Where Temple's bound loses for ¹A₁′, ³E′ and ¹E′ in He₃⁴⁺ (equilateral triangle, R = 0.8 bohr)

Two electrons move in the continuum around fixed nuclei: He(1), He(2) and He(3) form an equilateral triangle of side R, where R = 0.8. In atomic units Ĥ = h₁ + h₂ + 1/r₁₂, with h = −∇²/2 − 2/r_He(1) − 2/r_He(2) − 2/r_He(3). Energies omit the nuclear repulsion, 3·4/0.8 = 15. The point group is D3h, with He(1) at (0.46, 0, 0), He(2) at (−0.23, 0.40, 0) and He(3) at (−0.23, −0.40, 0). In each of the sectors ¹A₁′ (totally symmetric), ³E′ (transforming like x) and ¹E′, the levels are E₀ ≤ E₁ ≤ …, with each multiplet counted once. How is a trial function's residual spread over kinetic energy, and what does weighting it gain?

Bounds are rounded outwards (lower ones and ρ down, upper ones up), and gaps and percentages come from the printed numbers. Gaps, w and w·m are rounded up, and shares of ‖r‖² down.

Certified lower bounds on the levels of h include −7.862 (1a₁′), −4.576 (1e′), −2.869 (2a₁′), −2.134 (2e′), −1.938 (3e′) and −1.927 (3a₁′). Their sums bound the levels of Ĥ, as the repulsion is positive. Bazley's projection, 1/r₁₂ ≥ (Q r₁₂ Q)⁻¹ with Q spanned by the pairs of 39 orbitals, restores part of it:

sector | some low configurations without repulsion | Bazley's E₀ ≥ | Bazley's E₁ ≥
¹A₁′ | (1a₁′)² −15.724, 1a₁′ 2a₁′ −10.731, 1a₁′ 3a₁′ −9.789 | −14.295 | −9.993
³E′ | 1a₁′ 1e′ −12.438, 1a₁′ 2e′ −9.996, 1a₁′ 3e′ −9.800 | −11.498 | −9.399
¹E′ | 1a₁′ 1e′ −12.438, 1a₁′ 2e′ −9.996, 1a₁′ 3e′ −9.800 | −11.146 | −9.381

For a normalized ψ of K symmetrized correlated Gaussians, λ = ⟨Ĥ⟩ is an upper bound and r = (Ĥ − λ)ψ is the residual. If λ < ρ ≤ E₁, then (Ĥ − E₀)(Ĥ − ρ) ≥ 0, which gives Temple's E₀ ≥ λ − ‖r‖²/(ρ − λ). Even with half its kinetic energy, h is certified to stay above −10.3. So with T the electrons' kinetic energy and any s > 0, Ĥ + c ≥ (T + s)/2 for c = 20.6 + s/2. Dividing the product by Ĥ + c discounts the residual's short wavelengths, and gives the weighted bound E₀ ≥ λ − μ(ρ + c)/(ρ − λ) for a certified μ ≥ 2⟨r|(T + s)⁻¹|r⟩. Both norms are rounded up far enough to cover the rounding of λ.

Both norms come from m(t) = ⟨r|exp(−tT)|r⟩, in which kinetic energies above about 1/t are damped: ‖r‖² = m(0), and μ must be at least 2∫exp(−st)m(t)dt over t > 0. That integrand is convex, so trapezoids overestimate it, and any μ ≥ Σ w·m will do. The weight w is exp(−st) times the lengths of the intervals beside t, with 2/s for the unbounded one. Each sector's first table has m for several bases, and that sum for the largest, all rounded up. Its second compares some smaller bases' gaps with their error, estimated by the height δ of their λ above the best one.

¹A₁′ has ρ = −9.993, s = 5 and c = 23.1:

t | m, K = 8 | m, K = 32 | m, K = 128 | w | w·m
0 | 5.58 | 0.719 | 0.116 | 1.00×10⁻⁶ | 1.16×10⁻⁷
1×10⁻⁶ | not computed | not computed | 0.00481 | 5.00×10⁻⁶ | 2.41×10⁻⁸
5×10⁻⁶ | not computed | not computed | 0.00129 | 1.90×10⁻⁵ | 2.46×10⁻⁸
2×10⁻⁵ | not computed | 0.0722 | 0.000494 | 9.50×10⁻⁵ | 4.70×10⁻⁸
0.0001 | 2.78 | 0.0283 | 0.000164 | 0.000480 | 7.88×10⁻⁸
0.0005 | 1.07 | 0.00893 | 5.60×10⁻⁵ | 0.00190 | 1.07×10⁻⁷
0.002 | 0.275 | 0.00326 | 2.21×10⁻⁵ | 0.00941 | 2.08×10⁻⁷
0.01 | 0.0625 | 0.000817 | 5.69×10⁻⁶ | 0.0457 | 2.61×10⁻⁷
0.05 | 0.0117 | 0.000123 | 8.17×10⁻⁷ | 0.148 | 1.21×10⁻⁷
0.2 | 0.00160 | 1.62×10⁻⁵ | 1.35×10⁻⁷ | 0.203 | 2.75×10⁻⁸

The sum is at most 1.02×10⁻⁶. With μ = 1.02×10⁻⁶ and λ = −14.22013253 the gap is 1.02×10⁻⁶·13.107/4.22713253 ≤ 0.00000317, against Temple's 0.116/4.22713253 ≤ 0.0275. So E₀ ∈ [−14.22013570, −14.22013253].

K | λ | δ | ‖r‖² | μ | Temple gap/δ | weighted gap/δ
2 | −14.141 | 0.0791 | 14.0 | 0.186 | 43 | 7.4
4 | −14.194 | 0.0261 | 9.01 | 0.0560 | 82 | 6.7
8 | −14.2157 | 0.00443 | 5.58 | 0.0115 | 298 | 8.1
16 | −14.21956 | 0.000573 | 1.93 | 0.00154 | 797 | 8.3
32 | −14.220081 | 5.15×10⁻⁵ | 0.719 | 0.000142 | 3303 | 8.5

³E′ has ρ = −9.399, s = 5 and c = 23.1:

t | m, K = 8 | m, K = 32 | m, K = 128 | w | w·m
0 | 4.95 | 1.24 | 0.188 | 5.00×10⁻⁶ | 9.40×10⁻⁷
5×10⁻⁶ | not computed | not computed | 0.0208 | 2.00×10⁻⁵ | 4.16×10⁻⁷
2×10⁻⁵ | not computed | not computed | 0.00672 | 9.50×10⁻⁵ | 6.39×10⁻⁷
0.0001 | not computed | 0.162 | 0.00217 | 0.000480 | 1.05×10⁻⁶
0.0005 | 1.27 | 0.0544 | 0.000812 | 0.00190 | 1.55×10⁻⁶
0.002 | 0.578 | 0.0202 | 0.000358 | 0.00941 | 3.37×10⁻⁶
0.01 | 0.177 | 0.00575 | 0.000117 | 0.0457 | 5.35×10⁻⁶
0.05 | 0.0281 | 0.00107 | 1.85×10⁻⁵ | 0.148 | 2.74×10⁻⁶
0.2 | 0.00354 | 9.84×10⁻⁵ | 1.67×10⁻⁶ | 0.203 | 3.40×10⁻⁷

The sum is at most 1.64×10⁻⁵. With μ = 1.65×10⁻⁵ and λ = −11.481469 the gap is 1.65×10⁻⁵·13.701/2.082469 ≤ 0.000109, against Temple's 0.188/2.082469 ≤ 0.0903. So E₀ ∈ [−11.481578, −11.481469].

K | λ | δ | ‖r‖² | μ | Temple gap/δ | weighted gap/δ
2 | −11.324 | 0.157 | 14.2 | 0.287 | 47 | 13
4 | −11.428 | 0.0535 | 9.20 | 0.0975 | 85 | 12
8 | −11.470 | 0.0115 | 4.95 | 0.0234 | 208 | 13
16 | −11.4791 | 0.00237 | 3.06 | 0.00542 | 621 | 15
32 | −11.48110 | 0.000369 | 1.24 | 0.000937 | 1614 | 17

¹E′ has ρ = −9.381, s = 5 and c = 23.1:

t | m, K = 8 | m, K = 32 | m, K = 128 | w | w·m
0 | 7.28 | 1.59 | 0.239 | 5.00×10⁻⁶ | 1.20×10⁻⁶
5×10⁻⁶ | not computed | not computed | 0.0298 | 2.00×10⁻⁵ | 5.96×10⁻⁷
2×10⁻⁵ | not computed | not computed | 0.0111 | 9.50×10⁻⁵ | 1.06×10⁻⁶
0.0001 | not computed | 0.252 | 0.00387 | 0.000480 | 1.86×10⁻⁶
0.0005 | 3.23 | 0.103 | 0.00142 | 0.00190 | 2.70×10⁻⁶
0.002 | 1.63 | 0.0410 | 0.000611 | 0.00941 | 5.75×10⁻⁶
0.01 | 0.484 | 0.0123 | 0.000174 | 0.0457 | 7.96×10⁻⁶
0.05 | 0.0720 | 0.00221 | 2.49×10⁻⁵ | 0.148 | 3.69×10⁻⁶
0.2 | 0.0111 | 0.000272 | 3.51×10⁻⁶ | 0.203 | 7.13×10⁻⁷

The sum is at most 2.56×10⁻⁵. With μ = 2.56×10⁻⁵ and λ = −11.067419 the gap is 2.56×10⁻⁵·13.719/1.686419 ≤ 0.000209, against Temple's 0.239/1.686419 ≤ 0.142. So E₀ ∈ [−11.067628, −11.067419].

K | λ | δ | ‖r‖² | μ | Temple gap/δ | weighted gap/δ
1 | −10.557 | 0.510 | 15.6 | 0.717 | 26 | 16
2 | −10.846 | 0.221 | 14.0 | 0.370 | 43 | 16
4 | −10.981 | 0.0864 | 12.2 | 0.182 | 88 | 18
8 | −11.038 | 0.0294 | 7.28 | 0.0603 | 149 | 17
16 | −11.0630 | 0.00442 | 3.06 | 0.00925 | 412 | 17

At most 2.72 m(t) of ‖r‖² can lie at kinetic energies T < 1/t, so the rest lies higher. That share is shown for the largest basis, using a lower bound on its ‖r‖². The table also gives the factors by which the error and the two norms fall as K grows, and the enclosure's width relative to the ionization energy (the ion's ground energy, from a separate trial function, less this level's upper bound: −7.861 + 14.220 = 6.359 for ¹A₁′, −7.861 + 11.481 = 3.620 for ³E′, −7.861 + 11.067 = 3.206 for ¹E′).

sector | share of ‖r‖² | K | δ falls by | μ by | ‖r‖² by | width | seconds for the largest basis
¹A₁′ | 1 − 2.72·0.00481/0.115 ≥ 88% at T > 1000000 | 8 → 32 | 86 | 81 | 7.8 | 0.000050% | 43
³E′ | 1 − 2.72·0.00672/0.187 ≥ 90% at T > 50000 | 8 → 32 | 31 | 25 | 4.0 | 0.0030% | 40
¹E′ | 1 − 2.72·0.0111/0.237 ≥ 87% at T > 50000 | 4 → 16 | 20 | 20 | 4.0 | 0.0065% | 43